Ground-state bootstrap of a Fermi–Pasta–Ulam–Tsingou chain with fixed ends

On the whole of ℝ³, with ħ = 1, H = ½(p_x² + p_y² + p_z²) + V and
  V = 0.5[x² + (y − x)² + (z − y)² + z²] + 0.5[x³ + (y − x)³ + (z − y)³ − z³] + [x⁴ + (y − x)⁴ + (z − y)⁴ + z⁴].
Bound the ground energy E₀ on both sides.

Bounds, including derived ones, are rounded outwards (lower ones down, upper ones up). Widths, growth factors and percentages come from the printed numbers, and keep two significant digits.

Expanded, V = 2x⁴ − 4x³y + 6x²y² − 4xy³ + 2y⁴ − 4y³z + 6y²z² − 4yz³ + 2z⁴ + 1.5x²y − 1.5xy² + 1.5y²z − 1.5yz² + x² − xy + y² − yz + z². The ground state is invariant under (x, y, z) → (−z, −y, −x). The partial derivatives of V are
  V_x = 8x³ − 12x²y + 12xy² − 4y³ + 3xy − 1.5y² + 2x − y
  V_y = −4x³ + 12x²y − 12xy² + 8y³ − 12y²z + 12yz² − 4z³ + 1.5x² − 3xy + 3yz − 1.5z² − x + 2y − z
  V_z = −4y³ + 12y²z − 12yz² + 8z³ + 1.5y² − 3yz − y + 2z
Stationarity, ⟨[H, O]⟩ = 0, gives
  O = xp_x: ⟨p_x²⟩ = 8⟨x⁴⟩ − 12⟨x³y⟩ + 12⟨x²y²⟩ − 4⟨xy³⟩ + 3⟨x²y⟩ − 1.5⟨xy²⟩ + 2⟨x²⟩ − ⟨xy⟩
  O = yp_y: ⟨p_y²⟩ = −4⟨x³y⟩ + 12⟨x²y²⟩ − 12⟨xy³⟩ + 8⟨y⁴⟩ − 12⟨y³z⟩ + 12⟨y²z²⟩ − 4⟨yz³⟩ + 1.5⟨x²y⟩ − 3⟨xy²⟩ + 3⟨y²z⟩ − 1.5⟨yz²⟩ − ⟨xy⟩ + 2⟨y²⟩ − ⟨yz⟩
  O = p_x: 8⟨x³⟩ − 12⟨x²y⟩ + 12⟨xy²⟩ − 4⟨y³⟩ + 3⟨xy⟩ − 1.5⟨y²⟩ + 2⟨x⟩ − ⟨y⟩ = 0
  O = xp_y − yp_x: −4⟨x⁴⟩ + 4⟨x³y⟩ − 4⟨xy³⟩ − 12⟨xy²z⟩ + 12⟨xyz²⟩ − 4⟨xz³⟩ + 4⟨y⁴⟩ + 1.5⟨x³⟩ − 3⟨x²y⟩ − 3⟨xy²⟩ + 3⟨xyz⟩ − 1.5⟨xz²⟩ + 1.5⟨y³⟩ − ⟨x²⟩ − ⟨xz⟩ + ⟨y²⟩ = 0
  O = yp_z − zp_y: 4⟨x³z⟩ − 12⟨x²yz⟩ + 12⟨xy²z⟩ − 4⟨y⁴⟩ + 4⟨y³z⟩ − 4⟨yz³⟩ + 4⟨z⁴⟩ − 1.5⟨x²z⟩ + 3⟨xyz⟩ + 1.5⟨y³⟩ − 3⟨y²z⟩ − 3⟨yz²⟩ + 1.5⟨z³⟩ + ⟨xz⟩ − ⟨y²⟩ + ⟨z²⟩ = 0
So E₀ = ⟨ε⟩, with ε = 6x⁴ − 12x³y + 18x²y² − 12xy³ + 6y⁴ − 12y³z + 18y²z² − 12yz³ + 6z⁴ + 3.75x²y − 3.75xy² + 3.75y²z − 3.75yz² + 2x² − 2xy + 2y² − 2yz + 2z².

Every state has ⟨O†O⟩ ≥ 0, and the ground state also has ⟨O†[H, O]⟩ ≥ 0, as O cannot lower its energy. For O = ∂_x + W, with a polynomial W, these are ⟨P⟩ ≥ 0 and ⟨N⟩ ≥ 0, where
  P = xV_x + W² − W_x, N = ½V_xx − 2WV_x + 0.5|∇W|², and likewise in the other variables.

From below:
  O = ∂_x − 0.1 + 2.1x − 0.6y − 0.1z + 0.2x² + 0.3xy + 0.1xz − 0.1y²: P₁ = 8.04x⁴ − 11.88x³y + 0.04x³z + 12.05x²y² + 0.06x²yz + 0.01x²z² − 4.06xy³ − 0.02xy²z + 0.01y⁴ + 0.84x³ + 4.02x²y + 0.38x²z − 2.28xy² − 0.18xyz − 0.02xz² + 0.12y³ + 0.02y²z + 6.37x² − 3.58xy − 0.44xz + 0.38y² + 0.12yz + 0.01z² − 0.82x − 0.18y − 0.08z − 2.09
  O = ∂_y − 0.6x + 2.1y − 0.6z + 0.3x² − 0.4xy + 0.4yz − 0.3z²: P₂ = 0.09x⁴ − 4.24x³y + 12.16x²y² + 0.24x²yz − 0.18x²z² − 12xy³ − 0.32xy²z + 0.24xyz² + 8y⁴ − 12y³z + 12.16y²z² − 4.24yz³ + 0.09z⁴ − 0.36x³ + 3.24x²y − 0.36x²z − 4.68xy² + 0.36xz² + 4.68y²z − 3.24yz² + 0.36z³ + 0.36x² − 3.52xy + 0.72xz + 6.41y² − 3.52yz + 0.36z² + 0.4x − 0.4z − 2.1
  O = ∂_z + 0.1 − 0.1x − 0.6y + 2.1z − 0.1xz + 0.1y² − 0.3yz − 0.2z²: P₃ = 0.01x²z² − 0.02xy²z + 0.06xyz² + 0.04xz³ + 0.01y⁴ − 4.06y³z + 12.05y²z² − 11.88yz³ + 8.04z⁴ + 0.02x²z − 0.02xy² + 0.18xyz − 0.38xz² − 0.12y³ + 2.28y²z − 4.02yz² − 0.84z³ + 0.01x² + 0.12xy − 0.44xz + 0.38y² − 3.58yz + 6.37z² + 0.08x + 0.18y + 0.82z − 2.09
  ε − 0.5P₁ − 0.5P₂ − 0.5P₃ = 1.935x⁴ − 3.94x³y − 0.02x³z + 5.895x²y² − 0.15x²yz + 0.08x²z² − 3.97xy³ + 0.18xy²z − 0.15xyz² − 0.02xz³ + 1.99y⁴ − 3.97y³z + 5.895y²z² − 3.94yz³ + 1.935z⁴ − 0.24x³ + 0.12x²y − 0.02x²z − 0.26xy² + 0.02xz² + 0.26y²z − 0.12yz² + 0.24z³ − 1.37x² + 1.49xy + 0.08xz − 1.585y² + 1.49yz − 1.37z² + 0.17x − 0.17z + 3.14
This is 2.48 plus a sum of squares, whose exact Gram matrix has size 9.
Hence E₀ ≥ 2.48.

From above:
  O = ∂_x + 3.7x − 0.1y − 0.1z: N₄ = −59.2x⁴ + 90.4x³y + 1.6x³z − 91.2x²y² − 2.4x²yz + 32xy³ + 2.4xy²z − 0.8y⁴ − 0.8y³z − 22.2x²y + 11.7xy² + 0.6xyz − 0.3y³ − 0.3y²z − 2.8x² − 4.2xy + 0.4xz + 5.8y² − 0.2yz + 1.5y + 7.855
  O = ∂_y − 0.1x + 3.8y − 0.1z: N₅ = −0.8x⁴ + 32.8x³y − 0.8x³z − 93.6x²y² + 2.4x²yz + 92.8xy³ − 4.8xy²z + 2.4xyz² − 0.8xz³ − 60.8y⁴ + 92.8y³z − 93.6y²z² + 32.8yz³ − 0.8z⁴ + 0.3x³ − 12x²y + 0.3x²z + 22.8xy² − 0.3xz² − 22.8y²z + 12yz² − 0.3z³ + 5.8x² − 4xy − 0.4xz − 3.2y² − 4yz + 5.8z² − 1.5x + 1.5z + 8.23
  O = ∂_z − 0.1x − 0.1y + 3.7z: N₆ = −0.8xy³ + 2.4xy²z − 2.4xyz² + 1.6xz³ − 0.8y⁴ + 32y³z − 91.2y²z² + 90.4yz³ − 59.2z⁴ + 0.3xy² − 0.6xyz + 0.3y³ − 11.7y²z + 22.2yz² − 0.2xy + 0.4xz + 5.8y² − 4.2yz − 2.8z² − 1.5y + 7.855
  −ε − 0.14N₄ − 0.14N₅ − 0.14N₆ − 0.02V_x + 0.02V_z = 2.4x⁴ − 5.248x³y − 0.112x³z + 7.872x²y² − 5.36xy³ − 0.112xz³ + 2.736y⁴ − 5.36y³z + 7.872y²z² − 5.248yz³ + 2.4z⁴ − 0.202x³ + 1.278x²y − 0.042x²z − 1.362xy² + 0.042xz² + 1.362y²z − 1.278yz² + 0.202z³ − 2.42x² + 3.116xy − 0.056xz − 3.116y² + 3.116yz − 2.42z² + 0.17x − 0.17z − 3.3516
This is −4.75 plus a sum of squares, whose exact Gram matrix has size 10.
Hence E₀ ≤ 4.75.

Give weight 1 to x, y and z and weight 2 to each momentum. Both conditions, for all O up to a total weight, and stationarity, for products of two such O, form a semidefinite program in the moments. Its least and greatest ⟨H⟩ bound E₀, and its duals are checked exactly. The width between the bounds is relative to the zero-point energy, E₀ − min V ≈ 3.26.

constraints | free moments | lower | upper | width | seconds
⟨V⟩ with position moments only | 18 | −0.0001 | none | — | 0.02
weight 2, without ⟨O†[H, O]⟩ ≥ 0 | 16 | 2.64 | none | — | 0.03
weight 2 (13 operators) | 24 | 2.64 | 4.34 | 0.52 | 0.06
weight 3 (32 operators) | 68 | 3.2582 | 3.311 | 0.016 | 0.3
weight 4 (71 operators) | 135 | 3.262467 | 3.26299 | 1.6×10⁻⁴ | 5
weight 5 (140 operators) | 274 | 3.26249310 | 3.26249388 | 2.4×10⁻⁷ | 48

Trial states give E₀ ≤ 3.56 (Hartree product) and E₀ ≤ 3.26249319 (24 oscillator states a variable). The bootstrap's upper bound passes the first at weight 3.

With constraints left out at weight 3, each bound's distance from the opposite end of the best interval, [3.26249310, 3.26249319], grows by the factor in brackets:

restriction | lower | upper
⟨O†O⟩ only without momenta | 1.43 (×430) | 4.06 (×16)
⟨O†[H, O]⟩ ≥ 0 only to weight 2, stationarity kept | 2.64 (×140) | 4.34 (×22)
⟨O†O⟩ only to weight 2 | 2.64 (×140) | 4.33 (×22)
no O of weight 3 acts on x or z | 2.76 (×120) | 4.20 (×19)
no O of weight 3 acts on y | 2.99 (×63) | 3.82 (×11)

The same constraints bound other means. The further columns are uncertified.

mean of | certified at weight 3 | a loose optimum at weight 2, without ⟨O†[H, O]⟩ ≥ 0 | Hartree product state
x | [0.0092, 0.0190] | 0.016 | 0.031
x² | [0.2112, 0.2180] | 0.28 | 0.18
y² | [0.228, 0.240] | 0.30 | 0.16
xy | [0.0731, 0.0794] | 0.099 | 0 within 10⁻⁴
xz | [0.0302, 0.0370] | 0.045 | −0.00093
x⁴ | [0.1297, 0.1365] | 0.079 | 0.090
p_x² | [1.329, 1.355] | 1.03 | 1.42

The variance of x is at least 0.21, so the dipole sum rule makes its polarizability at least 4 × 0.21² ≥ 0.176. A Gaussian with variances 0.18, 0.16 and 0.18, centred at (0.03, 0, −0.03), gives E₀ ≤ 3.572, above the best upper bound by 9.5% of the zero-point energy. The harmonic approximation min V + ½Σω, with min V ≈ 0 and ω ≈ 0.77, 1.41, 1.85, gives 2.015, which is provably too low.